Choosing moments to bound the energy of hexadecaoctaene in the Hubbard model

The molecule is C₁₆H₁₈, with the SMILES C=CC=CC=CC=CC=CC=CC=CC=C. Its 16 carbons, numbered in that order, have one π orbital each, and the 15 bonds are 1–2–…–16. The Hamiltonian is H = −t Σ hᵢⱼ + U Σ nᵢ↑nᵢ↓, where hᵢⱼ = Σσ (c†ᵢσ cⱼσ + h.c.) hops along a bond. Here t = 1 and U = 4, so energies are in units of t.

E₀ is the lowest energy of this finite lattice model with 16 π electrons. Which of 11 families of constraints raise a lower bound on it most cheaply?

Bounds are rounded outwards (lower ones down, upper ones up), and in the table of candidates, shares between 1.5% and 2% are rounded down. Unless stated otherwise, gaps and percentages come from the printed numbers.

The Hückel levels are ±1.9659, ±1.8649, ±1.7004, ±1.4780, ±1.2053, ±0.8915, ±0.5473 and ±0.1845, so 16 free electrons close a shell below a gap of 0.3690, at a total of −19.68. With the interaction, the best determinant found, which breaks spin symmetry with |n↑ − n↓| up to 0.88, gives E₀ ≤ −7.0634, and a matrix-product state of bond dimension 200 gives E₀ ≤ −8.8187. Their difference, 1.7553, serves as the correlation energy.

A ground state makes the matrix ⟨A†B⟩ positive semidefinite for A, B in any list of operators, and has ⟨A†(Σnᵢ − 16)⟩ = 0, so the least ⟨H⟩ under these conditions is a lower bound. The first list has 1, cᵢσ, nᵢ, nᵢ↑nᵢ↓, cᵢ↑cᵢ↓, the spins Sᵢ and their adjoints. Averaging over spin rotations, particle–hole conjugation and the twofold symmetry of H leaves 300 unknown moments, and the bound is −19.6760, which up to rounding is no better than dropping the interaction. No state has the optimal moments found. They make atom 2 empty, single and double with probabilities p₀ = 0.000, p₁ = 1.000 and p₂ = 0.000, for which Cauchy–Schwarz limits √(⟨h₁₂⟩² + ⟨h₂₃⟩²) to √(8p₁)(√p₀ + √p₂) = 0.00, yet they have √(1.705² + 1.011²) = 1.98.

At atom 2 the equations of motion are
  [c₂↑, H] = −c₁↑ − c₃↑ + 4n₂↓c₂↑,
  [n₂↓c₂↑, H] = 4n₂↓c₂↑ − (n₂↓c₁↑ − S⁻₂c₁↓ + c†₁↓c₂↑c₂↓) − (n₂↓c₃↑ − S⁻₂c₃↓ + c†₃↓c₂↑c₂↓).
They suggest some of these 11 candidates, each taken together with adjoints, spin-rotated images and i ↔ j:
- Hubbard operators: nᵢ↓cᵢ↑ on the 16 atoms
- bond hops: c†ᵢσ cⱼσ′ on the 15 bonds
- spin-dressed electrons: Sᶻᵢcⱼ↑ + S⁻ᵢcⱼ↓ on the 15 bonds
- charge-dressed electrons: nᵢcⱼ↑ on the 15 bonds
- pair-dressed holes: c†ⱼ↓cᵢ↑cᵢ↓ on the 15 bonds
- electron triples: cᵢ↑cᵢ↓cⱼ↑ on the 15 bonds
- distant spin dressings: Sᶻᵢcₖ↑ + S⁻ᵢcₖ↓ on the 14 pairs i, k two bonds apart
- distant hops: c†ᵢσ cₖσ′ on the 14 pairs i, k two bonds apart
- three-site operators: the spin-½ parts of c†cc, one factor per atom, on the 14 connected triples
- four-site density matrices: ρ ⪰ 0 on the 13 connected sets of four
- stationarity conditions: ⟨[H, A†B]⟩ = 0, true of any eigenstate, for A and B of the form cᵢ↑ or nᵢ↓cᵢ↑

Each round tries every candidate left. The table gives the share of the remaining gap that it closes, and in brackets the moments that it adds. Of those that close at least 2% and a third of the round's largest share, the best per added moment is kept. A row ends when its family is kept, and too large means over 3500 moments. We stop after six rounds. Figures for sets whose bounds aren't printed use unrounded values.

candidate | round 1 | round 2 | round 3 | round 4 | round 5 | round 6
Hubbard operators | 87% (92)
bond hops | 88% (322) | 9% (322) | 14% (315) | 3% (301)
spin-dressed electrons | 0% (218) | 52% (315)
charge-dressed electrons | 63% (218) | 17% (315) | 3% (497) | 5% (653) | 4% (646) | 7% (646)
pair-dressed holes | 55% (203) | 8% (308) | 1.8% (504) | 3% (660) | 7% (646) | 6% (646)
electron triples | 0% (127) | 0% (119) | 0% (119) | 0% (119) | 1% (112) | 1% (112)
distant spin dressings | 0% (197) | 28% (295) | 36% (477)
distant hops | 0% (400) | 0% (386) | 18% (366) | 0.2% (348) | 2% (327) | 4% (327)
three-site operators | 0% (1055) | 15% (1321) | 37% (1855) | too large | too large | too large
four-site density matrices | 93% (2745) | 66% (2716) | 51% (2641) | too large | too large | too large
stationarity conditions | 0% (120) | 0% (84) | 0.4% (84) | 0.2% (84) | 5% (77)

round | added | moments | largest block | seconds for the kept set | E₀ ≥ | gap/correlation energy
1 | Hubbard operators | 392 | 16 | 0.1 | −10.2834 | 83%
2 | spin-dressed electrons | 707 | 31 | 0.4 | −9.5231 | 40%
3 | distant spin dressings | 1184 | 45 | 1.7 | −9.2701 | 26%
4 | bond hops | 1485 | 45 | 2.5 | −9.2574 | 25%
5 | stationarity conditions | 1562 | 45 | 3.8 | −9.2360 | 24%
6 | distant hops | 1889 | 45 | 5.9 | −9.2189 | 23%

The spin-dressed electrons work together with the Hubbard operators: they raise the bound by under 0.001 in round 1, but by 0.7603 in round 2. Once the Hubbard operators are in, the gain from four-site density matrices falls from 10.090 to 0.968. Leaving one family out of the final set multiplies its gap by 1.50 (Hubbard operators), 1.45 (spin-dressed electrons), 1.28 (distant spin dressings), 1.12 (bond hops), 1.07 (stationarity conditions) and 1.04 (distant hops).

Here are some uncertified moments of the optima found, beside the symmetry-averaged trial state's. Spin correlations are left out where the energy needn't fix them yet.

moment | round 1 | round 2 | round 6 | trial state
⟨n₁↑n₁↓⟩ | 0.058 | 0.064 | 0.065 | 0.071
⟨n₂↑n₂↓⟩ | 0.098 | 0.099 | 0.098 | 0.099
⟨n₃↑n₃↓⟩ | 0.086 | 0.093 | 0.094 | 0.097
⟨n₄↑n₄↓⟩ | 0.090 | 0.096 | 0.097 | 0.101
⟨n₅↑n₅↓⟩ | 0.089 | 0.095 | 0.094 | 0.099
⟨n₆↑n₆↓⟩ | 0.089 | 0.095 | 0.096 | 0.101
⟨n₇↑n₇↓⟩ | 0.089 | 0.095 | 0.095 | 0.100
⟨h₁₂⟩ | 1.213 | 1.193 | 1.190 | 1.273
⟨h₂₃⟩ | 0.986 | 0.911 | 0.852 | 0.753
⟨h₃₄⟩ | 1.050 | 1.066 | 1.089 | 1.153
⟨h₄₅⟩ | 1.030 | 0.969 | 0.923 | 0.818
⟨h₅₆⟩ | 1.037 | 1.042 | 1.039 | 1.119
⟨h₆₇⟩ | 1.034 | 0.981 | 0.950 | 0.840
⟨h₇₈⟩ | 1.035 | 1.037 | 1.024 | 1.107
⟨S₁·S₂⟩ | – | −0.494 | −0.485 | −0.526
⟨S₂·S₃⟩ | – | −0.324 | −0.255 | −0.197
⟨S₃·S₄⟩ | – | −0.419 | −0.401 | −0.428
⟨S₄·S₅⟩ | – | −0.360 | −0.298 | −0.230
⟨S₅·S₆⟩ | – | −0.407 | −0.375 | −0.406
⟨S₆·S₇⟩ | – | −0.368 | −0.320 | −0.241

With the multipliers checked in interval arithmetic, the families kept give −9.2189 ≤ E₀ ≤ −8.8187. For other values of U, here is the bracket with the first list and Hubbard operators, and the share of it that one more family closes. Families that would need 1800 moments or more in the original model are left out.

U | 1 | 2 | 8 | 16
E₀ ≤ | −15.993 | −12.966 | −5.037 | −2.625
E₀ ≥ | −16.301 | −13.787 | −6.516 | −3.597
bond hops | 0.1% | 4% | 3% | 2%
spin-dressed electrons | 49% | 52% | 54% | 56%
charge-dressed electrons | 16% | 16% | 19% | 16%
pair-dressed holes | 10% | 8% | 5% | 2%
electron triples | 0% | 0% | 0% | 0%
distant spin dressings | 41% | 35% | 20% | 10%
distant hops | 0% | 0% | 0% | 0%
three-site operators | 12% | 13% | 11% | 5%
stationarity conditions | 0% | 0% | 0% | 0%